Frustrated O(3) quantum rotors on the pyrochlore lattice

Each site of the infinite pyrochlore lattice (corner-sharing tetrahedra) has a unit vector n with 3 components, whose squared angular momentum L² has levels l(l + 1). A site has 6 neighbours.
H = ½ Σ L_i² + 3 Σ_⟨ij⟩ n_i·n_j.
Bound the ground-state energy per site, e.

Bounds are rounded outwards (lower ones down, upper ones up). Gaps come from the printed bounds.

Write the coupling as −9n·γn, where the matrix γ has −1/6 on bonds. Since (Σ n)² ≥ 0 on each tetrahedron, −1 ≤ γ ≤ 1/3, and dropping L² gives e ≥ −3. Next give each bond the share |γ_ij| of its ends' kinetic energy. Its ground state is rotation invariant, and there it is |γ_ij| times the pendulum L² − 18 cos θ, with cos θ = −n_i·n_j, which is tridiagonal on the zonal harmonics C_l, since cos θ C_l = ((l + 1)C_(l+1) + l C_(l−1))/(2l + 1). Its off-diagonal entries are negative, so putting any positive numbers in place of the C_l bounds it by the least ratio of a row's value to its C_l. Successive ratios C_l/C_(l−1) = 0.695, 0.49, 0.354, 0.263, 0.202, 0.186, 1, 1, … give at least −12.53. The shares add up to ½ per site, so e ≥ −6.265.

Completing a square gives L_i² ≥ div F_i − F_i² for any tangent field F_i. For a matrix B = b(γ), let F_i be the part of (Bn)_i tangent to the sphere, and s = n_i·(Bn)_i. Then L_i² ≥ 2(B_ii − s) + s² − (Bn)_i², and s² − 2s ≥ −1. What is left of H is a quadratic form in unit vectors, which its extreme eigenvalue bounds, so
e ≥ tr b − 1/2 − ½ max(b² + 18γ),
with the trace taken per site and the maximum over −1 ≤ γ ≤ 1/3. Closed walks give tr γ² = 6/6² = 1/6, tr γ³ = −12/6³ = −1/18, tr γ⁴ = 78/6⁴, tr γ⁵ = −300/6⁵ and tr γ⁶ = 1512/6⁶, while tr γ = 0.
b = 1.83 − 3.13γ has tr b = 1.83 and b² + 18γ = 3.3489 + 6.5442γ + 9.7969γ² ≤ 6.619, so e ≥ −1.980.
b = 2.3 − 4.24γ − 1.96γ² has tr b ≈ 1.97333 and b² + 18γ = 5.29 − 1.504γ + 8.9616γ² + 16.6208γ³ + 3.8416γ⁴ ≤ 6.448, so e ≥ −1.751.
b = 2.43 − 4.16γ − 3.15γ² − 1.5γ³ has tr b ≈ 1.98833 and b² + 18γ = 5.9049 − 2.2176γ + 1.9966γ² + 18.918γ³ + 22.4025γ⁴ + 9.45γ⁵ + 2.25γ⁶ ≤ 6.407, so e ≥ −1.716.
The spherical model's b = √(6.359 − 18γ) has tr b ≥ 1.9947 by Gauss quadrature, so e ≥ −1.685.

From above, independent rotors with |ψ|² = exp(κ cos θ), about axes that sum to zero on each tetrahedron, have ⟨cos θ⟩ = m(κ) = coth κ − 1/κ and energy ¼κm − 3m². At κ = 4.3, m = 0.7678 and e ≤ −0.943. Let |ψ|² be the distribution of the directions of Gaussian vectors, each component with covariance R = (6 + 0.7 − 18γ)^(−1/2). Their correlation ρ ≤ −0.21490 across bonds gives ⟨n_i·n_j⟩ = (8/(3π))ρ ₂F₁(½, ½; 5/2; ρ²) ≤ −0.18326. The kinetic energy is ⅛ of the Fisher information under rotations, which forgetting the lengths can't raise. So it is at most ¾(R_ii (R⁻¹)_ii − 1) ≤ 0.46515, and e ≤ 0.46515 − 9 × 0.18326 ≤ −1.184.

The table collects the lower bounds, by the degree of b. Gaps to −1.184 are relative to the best trial state's |e|, 1.184.
method | e ≥ | gap | seconds
single bonds | −6.265 | 429% | –
degree 1 | −1.980 | 67% | 0.003
degree 2 | −1.751 | 48% | 0.01
degree 3 | −1.716 | 45% | 0.006
degree 5 | −1.689 | 43% | 0.02
degree 8 | −1.685 | 42% | 0.1
square root | −1.685 | 42% | 0.09
So −1.685 ≤ e ≤ −1.184. Second-order perturbation theory gives −(3 × 9)/6 ≈ −4.500, below the proved floor.

With N components, the coupling scaled as N(N − 1), and the better lower bound's gap relative to the size of the upper bound:
N | factor | e ≥ (bonds) | e ≥ (square root) | e ≤ | state | gap
2 | 1/3 | −2.168 | −0.608 | −0.354 | Gaussian | 72%
5 | 10/3 | −20.31 | −5.31 | −4.30 | Gaussian | 23%
9 | 12 | −71.88 | −18.46 | −16.44 | Gaussian | 12%
16 | 40 | −237.54 | −60.38 | −56.61 | Gaussian | 6.7%
32 | 496/3 | −976.20 | −246.70 | −238.82 | Gaussian | 3.3%